Sharing the field among bonds: the XYZ model in a field on a triangle with a tail

Each site has a spin ½ with Pauli matrices X, Y, Z, and a string is a product of these. Enclose the lowest eigenvalue E₀ of
  (a) H = −3X₁X₂ − 2Y₁Y₂ − 5X₁X₃ − Y₁Y₃ − Z₁Z₃ − 3X₂X₃ − 2Y₂Y₃ − Z₂Z₃ − 4X₃X₄ − 2Y₃Y₄ − 3Z₁ − 3Z₂ − 4Z₃ − 3Z₄
  (b) H = −4X₁X₂ − Y₁Y₂ − 4X₁X₃ − Y₁Y₃ − 4X₂X₃ − Y₂Y₃ − 7X₃X₄ − Y₃Y₄ + Z₃Z₄ − 4Z₁ − 4Z₂ − 8Z₃ − 4Z₄
  (c) H = −4X₁X₂ − Y₁Y₂ + 2Z₁Z₂ − 3X₁X₃ − Z₁Z₃ − 3X₂X₃ − Z₂Z₃ − 3X₃X₄ − Y₃Y₄ − Z₃Z₄ − 8Z₁ − 8Z₂ − 2Z₃ − 2Z₄

Bounds are rounded outwards (lower ones down, upper ones up). Percentages come from the rounded numbers as printed.

(a) Giving each term its own lowest eigenvalue, E₀ ≥ −37. On one bond, ZZ = q = ±1 is conserved, so YY = −qXX and the second Z is q times the first. That leaves two anticommuting strings, so xXX + yYY + zZZ with fields −b and −b′ has the lowest level qz − √((x − qy)² + (b + qb′)²), listed below for q = 1 and then −1. Each site's field may be divided among its bonds so as to raise the total. Split H into the left sides of
  −3X₁X₂ − 2Y₁Y₂ − (5/2)Z₁ − 2Z₂ ≥ min(−√(1² + (9/2)²), −√(5² + (1/2)²)) = −√101/2
  −5X₁X₃ − Y₁Y₃ − Z₁Z₃ − (1/2)Z₁ ≥ min(−1 − √(4² + (1/2)²), 1 − √(6² + (1/2)²)) = −1 − √65/2
  −3X₂X₃ − 2Y₂Y₃ − Z₂Z₃ − Z₂ − (3/2)Z₃ ≥ min(−1 − √(1² + (5/2)²), 1 − √(5² + (1/2)²)) = 1 − √101/2
  −4X₃X₄ − 2Y₃Y₄ − (5/2)Z₃ − 3Z₄ ≥ min(−√(2² + (11/2)²), −√(6² + (1/2)²)) = −√145/2
So E₀ ≥ −√65/2 − √101 − √145/2 ≥ −20.1019.

For an upper bound, take these blocks side by side (unnormalized, with Z = 1 on ↑):
  3|↑↑⟩ + 2|↑↓⟩ + 2|↓↑⟩ + |↓↓⟩ on sites 1 and 2, with ⟨X₁⟩ = ⟨X₂⟩ = 8/9, ⟨Y₁⟩ = ⟨Y₂⟩ = 0, ⟨Z₁⟩ = ⟨Z₂⟩ = 4/9, ⟨X₁X₂⟩ = 7/9, ⟨Y₁Y₂⟩ = 1/9
  7|↑↑⟩ + 4|↑↓⟩ + 5|↓↑⟩ + 2|↓↓⟩ on sites 3 and 4, with ⟨X₃⟩ = 43/47, ⟨Y₃⟩ = 0, ⟨Z₃⟩ = 18/47, ⟨Z₄⟩ = 27/47, ⟨X₃X₄⟩ = 34/47, ⟨Y₃Y₄⟩ = 6/47
A term's mean is the product of its parts' means in the blocks. This gives ⟨H⟩ = −3·(7/9) − 2·(1/9) − 5·(8/9)·(43/47) − (4/9)·(18/47) − 3·(8/9)·(43/47) − (4/9)·(18/47) − 4·(34/47) − 2·(6/47) − 3·(4/9) − 3·(4/9) − 4·(18/47) − 3·(27/47) = −7814/423 ≤ −18.4728.

Hence −20.1019 ≤ E₀ ≤ −18.4728, a gap of 8.8% of the trial energy's depth below the spectrum's mean (at 0). Numerically (uncertified) E₀ ≈ −18.7966, so the lower bound has 80% of the slack.

(b) Term by term, E₀ ≥ −44. Split H into the left sides of
  −4X₁X₂ − Y₁Y₂ − 2Z₁ − 2Z₂ ≥ min(−√(3² + 4²), −√(5² + 0²)) = −5
  −4X₁X₃ − Y₁Y₃ − 2Z₁ − 2Z₃ ≥ −5
  −4X₂X₃ − Y₂Y₃ − 2Z₂ − 2Z₃ ≥ −5
  −7X₃X₄ − Y₃Y₄ + Z₃Z₄ − 4Z₃ − 4Z₄ ≥ min(1 − √(6² + 8²), −1 − √(8² + 0²)) = −9
So E₀ ≥ −24.

Both values of q tie on every bond, as these fields are tuned to make a product state exact. With ⟨Z⟩ = 1/2 and ⟨X⟩ = √3/2 on every site, ⟨H⟩ = −19·(3/4) + 1/4 − 20·(1/2) = −24. The bounds meet, so E₀ = −24.

(c) Term by term, E₀ ≥ −40. Split H into the left sides of
  −4X₁X₂ − Y₁Y₂ + 2Z₁Z₂ − (9/2)Z₁ − 4Z₂ ≥ min(2 − √(3² + (17/2)²), −2 − √(5² + (1/2)²)) = −2 − √101/2
  −3X₁X₃ − Z₁Z₃ − (7/2)Z₁ − (1/2)Z₃ ≥ min(−1 − √(3² + 4²), 1 − √(3² + 3²)) = −6
  −3X₂X₃ − Z₂Z₃ − 4Z₂ − (1/2)Z₃ ≥ min(−1 − √(3² + (9/2)²), 1 − √(3² + (7/2)²)) = −1 − 3√13/2
  −3X₃X₄ − Y₃Y₄ − Z₃Z₄ − Z₃ − 2Z₄ ≥ min(−1 − √(2² + 3²), 1 − √(4² + 1²)) = −1 − √13
So E₀ ≥ −10 − 5√13/2 − √101/2 ≥ −24.0389.

For an upper bound, start from the state with Z₁ = Z₂ = Z₃ = Z₄ = 1. With c = cos θ and s = sin θ, U = exp(iθG/2) has U†PU = cP + i·sPG if P anticommutes with G. Apply U in turn for
  G = Y₁X₃, c₁ = 24/25, s₁ = −7/25
  G = Y₂X₃, c₂ = 12/13, s₂ = −5/13
  G = X₃Y₄, c₃ = 12/13, s₃ = −5/13
Only products of the fixed strings have nonzero means in the starting state, so ⟨X₁X₂⟩ = s₁s₂ = 7/65, ⟨Y₁Y₂⟩ = 0, ⟨Z₁Z₂⟩ = ⟨Z₃Z₄⟩ = c₁c₂ = 288/325, ⟨X₁X₃⟩ = −s₁ = 7/25, ⟨Z₁Z₃⟩ = c₂c₃ = 144/169, ⟨X₂X₃⟩ = −s₂ = 5/13, ⟨Z₂Z₃⟩ = c₁c₃ = 288/325, ⟨X₃X₄⟩ = −s₃ = 5/13, ⟨Y₃Y₄⟩ = c₁c₂s₃ = −288/845, ⟨Z₁⟩ = c₁ = 24/25, ⟨Z₂⟩ = c₂ = 12/13, ⟨Z₃⟩ = c₁c₂c₃ = 3456/4225, ⟨Z₄⟩ = c₃ = 12/13. This gives ⟨H⟩ = −4·(7/65) + 2·(288/325) − 3·(7/25) − 144/169 − 3·(5/13) − 288/325 − 3·(5/13) + 288/845 − 288/325 − 8·(24/25) − 8·(12/13) − 2·(3456/4225) − 2·(12/13) ≤ −22.6364.

Hence −24.0389 ≤ E₀ ≤ −22.6364, a gap of 6.2% of the trial energy's depth below the spectrum's mean (at 0). Numerically E₀ ≈ −23.0255, so the lower bound has 72% of the slack.